Certifying the spin gap of a C₁₂H₁₀ hydrocarbon with two pentagons in the Hubbard model

The molecule is C₁₂H₁₀, with the SMILES C=C1C=CC(=C2C=CC=C2)C1=C. Its 12 carbons, numbered in that order, have one π orbital each, and the 13 bonds are 1–2–…–10, 11–12, 2–11, 5–11 and 6–10. The Hamiltonian is H = −t Σ hᵢⱼ + U Σ nᵢ↑nᵢ↓, where hᵢⱼ = Σσ (c†ᵢσ cⱼσ + h.c.) hops along a bond. Here t = 1 and U = 6, so energies are in units of t.

For 12 π electrons in this finite lattice model, E(S) is the lowest energy with total spin S. Which spin lies lowest, and by how much?

Bounds are rounded outwards (lower ones down, upper ones up). Gaps and ratios come from the rounded numbers.

The Hückel levels are −2.391, −1.978, −1.183, −1, −0.618, −0.571, 0.100, 0.540, 1.391, 1.618, 1.894 and 2.196, so 12 free electrons close a shell below a gap of 0.671. Atom by atom, the frontier orbitals are (0.43, 0.25, −0.13, −0.32, −0.05, 0.45, 0.16, −0.36, −0.36, 0.16, −0.16, −0.29) at −0.571 and (0.43, −0.04, −0.47, 0.09, 0.46, −0.18, −0.22, 0.20, 0.20, −0.22, 0.04, −0.42) at 0.100. The odd ring on atoms 6, 7, 8, 9 and 10 puts the graph outside Lieb's theorem. The table has the first four of the seven possible spins.

S | multiplets | free electrons | E(S) ≤ (Lanczos vector)
0 | 226,512 | −15.48 | −5.131
1 | 382,239 | −14.81 | −4.958
2 | 196,625 | −13.65 | −4.480
3 | 44,044 | −11.26 | −3.766

The trial states suggest Δ = E(1) − E(0) ≈ 0.173, but a positive lower bound on Δ needs a lower bound on E(1) above −5.131. We minimize ⟨H⟩ over moments for which ⟨A†B⟩ is a positive semidefinite matrix, and verify the dual solution in interval arithmetic. The sector enters as ⟨A†Z⟩ = 0 for Z = Σnᵢ − 12 and the total Sᶻ − S and S⁺, which annihilate a multiplet's top state. Moments are averaged over the symmetry (7↔10, 8↔9). Rung 0 draws A and B from 1, cᵢσ, nᵢ, nᵢ↑nᵢ↓, cᵢ↑cᵢ↓ and the spins Sᵢ, and each later rung adds a family, all together with adjoints, spin-rotated images and i ↔ j.

rung | added | moments | seconds | E(0) ≥ | E(1) ≥ | Δ ≥ | Δ ≤
0 | – | 354 and 648 | 0.8 | −15.189 | −14.744 | −9.613 | 10.231
1 | nᵢ↓cᵢ↑ on the 12 atoms | 496 and 932 | 1.3 | −6.668 | −6.333 | −1.202 | 1.710
2 | Sᶻᵢcⱼ↑ + S⁻ᵢcⱼ↓ on the 13 bonds | 1052 and 2087 | 8.2 | −5.738 | −5.561 | −0.430 | 0.780
3 | three-site density matrices, ρ ⪰ 0 on the 18 connected triples | 1885 and 4128 | 58 | −5.635 | −5.474 | −0.343 | 0.677

No rung proves Δ > 0: the last leaves 0.516 between the bounds on E(1), which is 3.0 times the expected gap. The differences of each rung's two lower bounds, 0.335, 0.177 and 0.161 from rung 1 on, are only estimates. At rung 2, a rotation-invariant mixture with only ⟨S²⟩ ≥ 2 has 1052 moments and gives E(1) ≥ −5.782, a loss of 0.221. Keeping Sᶻ = 1 but dropping the condition on S⁺ gives −5.589, a loss of 0.028.

Some uncertified moments at rung 3, beside the symmetry-averaged trial states', are:

moment | S = 0, optimum | S = 0, trial | S = 1, optimum | S = 1, trial
⟨Sᶻ₁⟩ | 0.000 | 0.000 | 0.241 | 0.105
⟨Sᶻ₂⟩ | 0.000 | 0.000 | −0.002 | −0.054
⟨Sᶻ₃⟩ | 0.000 | 0.000 | 0.112 | 0.213
⟨Sᶻ₄⟩ | 0.000 | 0.000 | 0.020 | −0.147
⟨Sᶻ₅⟩ | 0.000 | 0.000 | 0.096 | 0.258
⟨Sᶻ₆⟩ | 0.000 | 0.000 | 0.033 | −0.186
⟨Sᶻ₇⟩ | 0.000 | 0.000 | 0.099 | 0.340
⟨Sᶻ₈⟩ | 0.000 | 0.000 | 0.061 | 0.035
⟨h₁₂⟩ | 0.894 | 0.988 | 0.765 | 0.976
⟨h₂₃⟩ | 0.699 | 0.537 | 0.722 | 0.569
⟨h₂,₁₁⟩ | 0.581 | 0.483 | 0.638 | 0.457
⟨h₃₄⟩ | 0.902 | 0.969 | 0.851 | 0.868
⟨h₄₅⟩ | 0.750 | 0.561 | 0.760 | 0.687
⟨h₅₆⟩ | 0.768 | 0.911 | 0.705 | 0.619
⟨h₅,₁₁⟩ | 0.659 | 0.506 | 0.666 | 0.560
⟨h₆₇⟩ | 0.693 | 0.478 | 0.720 | 0.744
electrons per orbital at −1.000 | 1.548 | 1.542 | 1.511 | 1.518
electrons per orbital at −0.618 | 1.357 | 1.479 | 1.296 | 1.026
electrons per orbital at −0.571 | 1.335 | 1.224 | 1.265 | 1.438
electrons per orbital at 0.100 | 0.799 | 0.784 | 0.891 | 0.991

For other values of U the first rungs give these lower bounds on Δ.

U | E(0) ≤ | E(1) ≤ | difference | rung 1 | rung 2
1 | −12.650 | −12.093 | 0.557 | 0.238 | 0.383
2 | −10.294 | −9.879 | 0.415 | −0.336 | 0.046
4 | −7.014 | −6.767 | 0.247 | −1.041 | −0.350
8 | −3.997 | −3.863 | 0.134 | −1.150 | −0.400
16 | −2.079 | −2.010 | 0.069 | −0.764 | −0.231